Handy–Bessis bounds for the well x⁶ − 0.25x³

A particle on the whole line has H = ½p² + V, with V = x⁶ − 0.25x³ and ħ = m = 1. Bound the lowest level, E₀.

Bounds, including derived ones, are rounded outwards (lower ones down, upper ones up). Widths come from the printed numbers.

The lowest state has no node, so μₜ = ∫xᵗψ dx are the moments of a positive measure. For a test function h, (H − E)h = R with
  R = −0.5h″ + (x⁶ − 0.25x³ − E)h.
At E = E₀, ∫Rψ dx = 0. Taking h = xᵗ gives
  μₜ₊₆ − 0.25μₜ₊₃ − Eμₜ − 0.5t(t − 1)μₜ₋₂ = 0
With μ₀ = 1, in terms of E, μ₁, μ₂, μ₃, μ₄ and μ₅,
  μ₆ = E + 0.25μ₃
  μ₇ = Eμ₁ + 0.25μ₄
  μ₈ = 1 + Eμ₂ + 0.25μ₅
  μ₉ = (4E + 48μ₁ + μ₃ + 16Eμ₃)/16

Their Hankel matrix must be positive. For instance,
  μ₄μ₆ − μ₅² = Eμ₄ + 0.25μ₃μ₄ − μ₅² ≥ 0
  μ₆μ₈ − μ₇² = (16E + 16E²μ₂ + 4μ₃ + 4Eμ₅ − 16E²μ₁² − 8Eμ₁μ₄ + 4Eμ₂μ₃ + μ₃μ₅ − μ₄²)/16 ≥ 0
Where that fails, some h has R > 0, which the integral above forbids at E₀. At E = 0.5,
  h = x⁴ − 0.3x³ − 6x² + 0.7x + 10
  h″ = 12x² − 1.8x − 12
  R = x¹⁰ − 0.3x⁹ − 6x⁸ + 0.45x⁷ + 10.075x⁶ + 1.5x⁵ − 0.675x⁴ − 2.35x³ − 3x² + 0.55x + 1
R is positive, with minimum 0.085 at x ≈ 0.679. As h > 0 too, the local energy E + R/h exceeds E, and E₀ > 0.5 (Barta).
At E = 0.9,
  h = x⁶ − 10x⁴ + 37x² − 42
  h″ = 30x⁴ − 120x² + 74
  R = x¹² − 10x¹⁰ − 0.25x⁹ + 37x⁸ + 2.5x⁷ − 42.9x⁶ − 9.25x⁵ − 6x⁴ + 10.5x³ + 26.7x² + 0.8
R is positive, with minimum 0.80 at x = 0. Here h changes sign at x ≈ ±1.41. Kept only where h < 0, so that hR < 0, the test function is a trial state of energy below E, so E₀ < 0.9.
The table has the best bounds found as more moments are used, each with an exactly checked h. Diagonalization guides the search for E. The interval's width is relative to the first excitation energy, E₁ − E₀ ≈ 1.90.

moments up to | matrix size | E₀ | width | seconds
x⁶ | 4 | ≥ −0.03 | — | 0.01
x⁸ | 5 | ≥ −0.03 | — | 0.01
x¹⁰ | 6 | ≥ 0.55 | — | 0.02
x¹² | 7 | [0.59, 0.82] | 0.12 | 0.02
x¹⁴ | 8 | [0.59, 0.702] | 0.059 | 0.02
x¹⁶ | 9 | [0.652, 0.699] | 0.025 | 0.03
x²⁰ | 11 | [0.668, 0.6782] | 0.0054 | 0.04
x²⁴ | 13 | [0.67640, 0.6779] | 7.9×10⁻⁴ | 0.06
x²⁸ | 15 | [0.67670, 0.67686] | 8.4×10⁻⁵ | 0.1
x³² | 17 | [0.676769, 0.6767936] | 1.3×10⁻⁵ | 0.2
x⁴⁰ | 21 | [0.67678872, 0.67678919] | 2.5×10⁻⁷ | 0.3

Any positive factor may multiply both the measure and the test function, which changes the recursion. With moments up to x¹², and factors scaled to the diagonalized state's size:

factor | E₀ | width
exp(−0.4x²) | [0.637, 0.88] | 0.13
exp(−x²) | [0.56, 0.74] | 0.095
exp(−2x²) | [0.633, 0.78] | 0.077
exp(−0.3x⁴) | [0.53, 0.74] | 0.11
exp(−0.7x⁴) | ≤ 0.85 | —
exp(−2x⁴) | ≤ 1.10 | —

With the factor exp(−2x²),
  R = −0.5h″ + 4xh′ + (x⁶ − 0.25x³ − 8x² + 2 − E)h
  μₜ₊₆ − 0.25μₜ₊₃ − 8μₜ₊₂ + [2(2t + 1) − E]μₜ − 0.5t(t − 1)μₜ₋₂ = 0
At E = 0.62,
  h = x⁶ + 2x⁵ + 20x⁴ + 3.3x³ + 31x² + 1.7x + 23.1
  h′ = 6x⁵ + 10x⁴ + 80x³ + 9.9x² + 62x + 1.7
  h″ = 30x⁴ + 40x³ + 240x² + 19.8x + 62
  R = x¹² + 2x¹¹ + 20x¹⁰ + 3.05x⁹ + 22.5x⁸ − 19.3x⁷ − 112.345x⁶ + 8.61x⁵ + 84.175x⁴ + 4.779x³ − 14.02x² − 0.754x + 0.878
R is positive, with minimum 0.14 at x ≈ 0.303. Also h > 0, so E₀ > 0.62.
At E = 0.69,
  h = x⁸ − 1.2x⁶ − 0.5x⁵ − 4.2x⁴ − 0.72x³ − 8.1x² − 0.407x − 6.16
  h′ = 8x⁷ − 7.2x⁵ − 2.5x⁴ − 16.8x³ − 2.16x² − 16.2x − 0.407
  h″ = 56x⁶ − 36x⁴ − 10x³ − 50.4x² − 4.32x − 16.2
  R = x¹⁴ − 1.2x¹² − 0.75x¹¹ − 12.2x¹⁰ − 0.42x⁹ + 34.935x⁸ + 4.643x⁷ − 30.752x⁶ − 2.87x⁵ + 10.19975x⁴ + 0.2128x³ − 0.931x² − 0.00117x + 0.0304
R is positive, with minimum 0.0042 at x ≈ 0.712. Here h changes sign at x ≈ −1.77 and 1.88, so E₀ < 0.69.

moments up to | E₀ with this factor | width | seconds
x⁶ | ≥ −7.30 | — | 0.02
x⁸ | [−0.86, 2.21] | 1.6 | 0.03
x¹⁰ | [0.58, 1.13] | 0.29 | 0.03
x¹² | [0.633, 0.78] | 0.077 | 0.04
x¹⁴ | [0.633, 0.687] | 0.028 | 0.04
x¹⁶ | [0.663, 0.6816] | 0.0098 | 0.05
x²⁰ | [0.67630, 0.6782] | 0.0010 | 0.07
x²⁴ | [0.67665, 0.67685] | 1.1×10⁻⁴ | 0.1
x²⁸ | [0.676783, 0.676802] | 1.0×10⁻⁵ | 0.1
x³² | [0.6767878, 0.6767897] | 1.0×10⁻⁶ | 0.2
x⁴⁰ | [0.67678900, 0.67678902] | 1.1×10⁻⁸ | 0.4

E₀ is concave in the coefficient of x⁶ in V, with slope ⟨x⁶⟩. The same method gives E₀ ≥ 0.6586565 at 0.9 and E₀ ≥ 0.6935603 at 1.1. The chords to E₀ ≤ 0.67678902 at 1 put ⟨x⁶⟩ in [0.167, 0.182], and diagonalization gives 0.174.

Perturbation theory about the oscillator 2x², whose lowest state is exp(−x²), multiplies that state by 1 + h₁ + h₂ + …, with
  h₁ = (12x + 51x² + 8x³ − 30x⁴ − 16x⁶)/192
  h₂ = (−70560x + 530145x² − 32760x³ + 383775x⁴ − 49056x⁵ + 103460x⁶ − 41760x⁷ + 70140x⁸ − 8960x⁹ + 49728x¹⁰ + 8960x¹²)/2580480
Its partial sums, of the terms as rounded, compare with the best bounds on E₀ as follows.

order | energy term | sum | (sum − nearer bound)/(E₁ − E₀)
0 and 1 | 47/64 ≈ 0.7344 | 0.7344 | 0.030
2 | −1683/8192 ≈ −0.2054 | 0.5290 | −0.078
3 | ≈ 1.2621 | 1.7911 | 0.59
4 | ≈ −14.9164 | −13.1253 | −7.3
5 | ≈ 273.9163 | 260.7910 | 140

Let E* be the lowest level for V = x⁶ − 0.125x³. With test functions exp(−2x²) h,
  R = −0.5h″ + 4xh′ + (x⁶ − 0.125x³ − 8x² + 2 − E)h
  μₜ₊₆ − 0.125μₜ₊₃ − 8μₜ₊₂ + [2(2t + 1) − E]μₜ − 0.5t(t − 1)μₜ₋₂ = 0
  μ₆ = −2 + E + 8μ₂ + 0.125μ₃
  μ₇ = −6μ₁ + Eμ₁ + 8μ₃ + 0.125μ₄
  μ₈ = 1 − 10μ₂ + Eμ₂ + 8μ₄ + 0.125μ₅
At E = 0.6,
  h = x⁴ + 0.1x³ + 1.5x² + 0.04x + 1.1
  h′ = 4x³ + 0.3x² + 3x + 0.04
  h″ = 12x² + 0.6x + 3
  R = x¹⁰ + 0.1x⁹ + 1.5x⁸ − 0.085x⁷ − 6.9125x⁶ − 0.9875x⁵ + 5.395x⁴ + 0.8825x³ − 0.7x² − 0.084x + 0.04
R is positive, with minimum 0.0075 at x ≈ 0.247. Also h > 0, so E* > 0.6.
At E = 0.8,
  h = x⁶ − 2.6x⁴ − 4x² − 0.1x − 3.3
  h′ = 6x⁵ − 10.4x³ − 8x − 0.1
  h″ = 30x⁴ − 31.2x² − 8
  R = x¹² − 2.6x¹⁰ − 0.125x⁹ − 12x⁸ + 0.225x⁷ + 42.7x⁶ + 0.5x⁵ − 27.7075x⁴ + 1.2125x³ + 5.2x² − 0.52x + 0.04
R is positive, with minimum 0.027 at x ≈ 0.0505. Here h changes sign at x ≈ −1.96 and 1.97, so E* < 0.8.
Moments up to x⁴⁰ put E* in [0.67972706, 0.67972708], and E* − E₀ in [0.00293804, 0.00293808].